Boundary terms in a cluster bound for the extended Hubbard model on the square lattice of columnar dimers at n = 1

Spin-½ electrons move on an infinite two-dimensional lattice with sites A and B in each cell. Each cell's bonds, with the far end's cell offset in brackets, are of three types:
  α (dimers): A–B, with t = 1, V = 1
  β (between dimers): B–A(1,0), with t = 0.7, V = 0.7
  γ (between dimers): A–A(0,1), B–B(0,1), with t = 0.7, V = 0.7
Each site has four bonds.

  H = Σ_bonds [−t T_ij + V q_i q_j] + Σ_sites (U/2) q_i²,

with T_ij = Σ_σ (c†_iσ c_jσ + h.c.) and q_i = n_i − 1. Here U = 4. There is n = 1 electron per site, and e is the ground-state energy per site.

Take the cluster A00 B00 A01 B01 A10 A11, with sites numbered 1 to 6 in that order. Sites are named by position, so B10 is site B of cell (1,0). Which equalities between the means of equivalent operators raise its lower bound on e most, starting from equal weights?

Bounds are rounded outwards (lower ones down, upper ones up). Gaps and percentages come from the printed numbers.

Averaging a ground state over the lattice's symmetries keeps its energy and gives equivalent terms equal means. All sites are equivalent. So if a cluster operator h has the same total coefficient, for each type of term, as one cell of H, then 2e = ⟨h⟩, which is at least the lowest level λ of h over all sectors of particle number and Sᶻ. Particle–hole symmetry makes a chemical potential unnecessary. A cluster's means refer to the lowest state of h, or to a mixture if there are several. The cluster has the bonds α 12 34, β 25 46, γ 13 24 56. Equal weights give
  h = −0.5(T_12 + T_34) − 0.35(T_25 + T_46) − (7/15)(T_13 + T_24 + T_56) + (2/3)(q_1² + q_2² + q_3² + q_4² + q_5² + q_6²) + 0.5(q_1 q_2 + q_3 q_4) + 0.35(q_2 q_5 + q_4 q_6) + (7/15)(q_1 q_3 + q_2 q_4 + q_5 q_6),
and e ≥ −1.1321. The largest sector has 400 states. Some of the means that should agree are (uncertified)
  T_13 0.509, T_24 0.050, T_56 1.456;
  q_1 q_3 −0.093, q_2 q_4 −0.046, q_5 q_6 −0.226.

Upper bounds come from trial states. Uncorrelated sites, filled at random so as to minimize just the on-site terms, have energy 0. A Hartree–Fock state in a doubled cell (local spins up to 0.36, hardly any net spin) gives e ≤ −0.6118. Separate strips holding 7/8 of the bonds, in matrix-product states of bond dimension 120, give e ≤ −0.6202. A gap is the distance from a lower bound to −0.6202, relative to the energy 0.6202 gained over the uncorrelated sites.

If operators F and G are equivalent in the lattice, a multiple of F − G may be added to h, and the best one forces ⟨F⟩ = ⟨G⟩. Below, operators are averaged over the permutations generated by (1 3)(2 4)(5 6). We write S_i for the spin at i, P_ij = c†_i↑ c†_i↓ c_j↓ c_j↑ + h.c., Y_ij = Σ_σ (c†_iσ c_jσ + h.c.)(n_i,−σ − n_j,−σ)², S_ij = ½ c†_i σ c_j + h.c. (σ being the Pauli matrices) and R_kij = c†_k↑ c†_k↓ (c_i↓ c_j↑ + c_j↓ c_i↑) + h.c. For the five types of operator whose means disagree most, among simple ones on up to three orbitals, imposing just the most violated relation gives
  T_56 − T_24, with mean 1.406: e ≥ −1.0537;
  Y_56 − Y_24, with mean 1.228: e ≥ −1.0539;
  q_2² T_56 − q_5² T_24, with mean 0.477: e ≥ −1.0684;
  S_2·S_4 − S_5·S_6, with mean 0.284: e ≥ −1.0898;
  S_2·S_45 − S_5·S_26, with mean 0.248: e ≥ −1.0948.
Each step below makes such trials and keeps the best, reoptimizing all coefficients. An arrow is a translation, and ~ another symmetry.
step | F | G | their sites | ⟨F⟩, ⟨G⟩ before | both after | lower bound | its rise as a share of the starting gap
1 | T_56 | T_24 | A10 A11 ~ B00 B01 | 1.456, 0.050 | 0.690 | −1.0537 | 15%
2 | q_2² | q_5² | B00 ~ A10 | 0.334, 0.224 | 0.309 | −1.0295 | 4.7%
3 | q_2² T_13 | q_1² T_24 | B00 A00 A01 ~ A00 B00 B01 | 0.258, 0.153 | 0.191 | −1.0232 | 1.2%
4 | q_2 q_4 | q_5 q_6 | B00 B01 ~ A10 A11 | −0.090, −0.152 | −0.104 | −1.0125 | 2.1%
5 | S_5·S_26 | S_2·S_45 | A10 B00 A11 ~ B00 B01 A10 | −0.035, −0.074 | −0.057 | −1.0109 | 0.3%
6 | R_123 | R_214 | A00 B00 A01 ~ B00 A00 B01 | 0.218, 0.182 | 0.197 | −1.0094 | 0.3%
7 | q_2² T_34 | q_1² T_34 | B00 A01 B01 ~ A00 A01 B01 | 0.277, 0.244 | 0.268 | −1.0081 | 0.3%
8 | S_2·S_4 | S_1·S_3 | B00 B01 ~ A00 A01 | −0.192, −0.211 | −0.202 | −1.0078 | 0.1%
9 | R_526 | R_245 | A10 B00 A11 ~ B00 B01 A10 | 0.205, 0.195 | 0.197 | −1.0073 | 0.1%
10 | q_1² S_3·S_4 | q_2² S_3·S_4 | A00 A01 B01 ~ B00 A01 B01 | −0.059, −0.063 | −0.062 | −1.0069 | 0.1%
11 | P_56 | P_24 | A10 A11 ~ B00 B01 | 0.085, 0.081 | 0.082 | −1.0068 | 0.02%
12 | q_5² S_2·S_4 | q_2² S_5·S_6 | A10 B00 B01 ~ B00 A10 A11 | −0.033, −0.038 | −0.036 | −1.0067 | 0.02%

At step 2 the largest mismatch, 0.161 between Y_13 and Y_24, would have gained 0.0017, against 0.0242 for the one kept. Steps 3, 5, 6, 7, 8, 9, 10, 11 and 12 bring in operators that h did not contain. Rounded to three decimals, the final certificate adds to h
  0.237(T_56 − T_24) + 1.224(q_2² − q_5²) + 0.096(q_2² T_13 − q_1² T_24) + 0.48(q_2 q_4 − q_5 q_6) + 0.13(S_5·S_26 − S_2·S_45) + 0.222(R_123 − R_214) + 0.104(q_2² T_34 − q_1² T_34) + 0.103(S_2·S_4 − S_1·S_3) + 0.256(R_526 − R_245) + 0.393(q_1² S_3·S_4 − q_2² S_3·S_4) + 0.1(P_56 − P_24) + 0.098(q_5² S_2·S_4 − q_2² S_5·S_6).
With 0, 1, 2, … electrons the lowest levels are about 7.10, 3.07, 0.10, −1.08, −1.68, −1.86, −2.013, −1.86, −1.68, −1.08, 0.10, 3.07, 7.10. The proved minimum gives e ≥ −2.0134/2 = −1.0067.

Optimizing the weights of H's terms imposes 6 relations and gives −1.0102. Whole families, with X_ij = Σ_σ (c†_iσ c_jσ + h.c.)(n_i,−σ − ½), add to that:
family | more relations | lower bound | share of that gap closed
+ S_k·S_ij | 2 | −1.0084 | 0.5%
+ q_k² S_i·S_j | 6 | −1.0087 | 0.4%
+ R_kij | 2 | −1.0093 | 0.2%
+ q_k T_ij | 2 | −1.0094 | 0.2%
+ Y_ij | 2 | −1.0097 | 0.1%
+ q_k² T_ij | 4 | −1.0098 | 0.1%
+ S_i·S_j | 2 | −1.0099 | 0.1%
+ X_ij | 2 | −1.0099 | 0.1%
+ the families on up to two orbitals together | 10 | −1.0069 | 0.8%
+ the families on up to three orbitals together | 26 | −1.0060 | 1.1%
The single families' largest mismatches at the optimized weights are S_5·S_26 −0.048 against S_2·S_45 −0.085; q_5² S_2·S_4 −0.032 against q_2² S_5·S_6 −0.044; R_526 0.205 against R_245 0.193; q_2 T_45 −0.176 against q_5 T_26 −0.190; Y_56 0.704 against Y_24 0.677; q_2² T_46 0.269 against q_5² T_46 0.259; S_2·S_4 −0.195 against S_5·S_6 −0.215; X_54 0.098 against X_26 0.090.
The families q_i² q_j² and P_ij, with four relations in all, gain next to nothing alone and have no row. The last row took 1 s from a warm start, and the twelve chosen relations reach 99.4% of its gain over their starting point.

The gap 0.3858 of the best bound splits among the terms of H by the difference of their uncertified means:
term | coefficient per site | mean in the bound | in the best trial state | part of the gap
q_i² | 2 | 0.30144 | 0.21644 | −0.1700
T_ij on α bonds | −0.5 | 0.99471 | 1.17986 | −0.0926
q_i q_j on α bonds | 0.5 | −0.11008 | −0.12758 | −0.0088
T_ij on β bonds | −0.35 | 0.99402 | 0.47329 | 0.1823
q_i q_j on β bonds | 0.35 | −0.10886 | −0.02975 | 0.0277
T_ij on γ bonds | −0.7 | 0.84504 | 0.29816 | 0.3828
q_i q_j on γ bonds | 0.7 | −0.11274 | −0.02097 | 0.0642
These approximate parts add up to 0.3856.

Result: −1.0060 ≤ e ≤ −0.6202, a gap of 62%. The lower bound comes from adding the families on up to three orbitals together, by a separate certificate that is not shown. The best mean-field energy found, −0.6118, is too high by 0.0084 to 0.3942.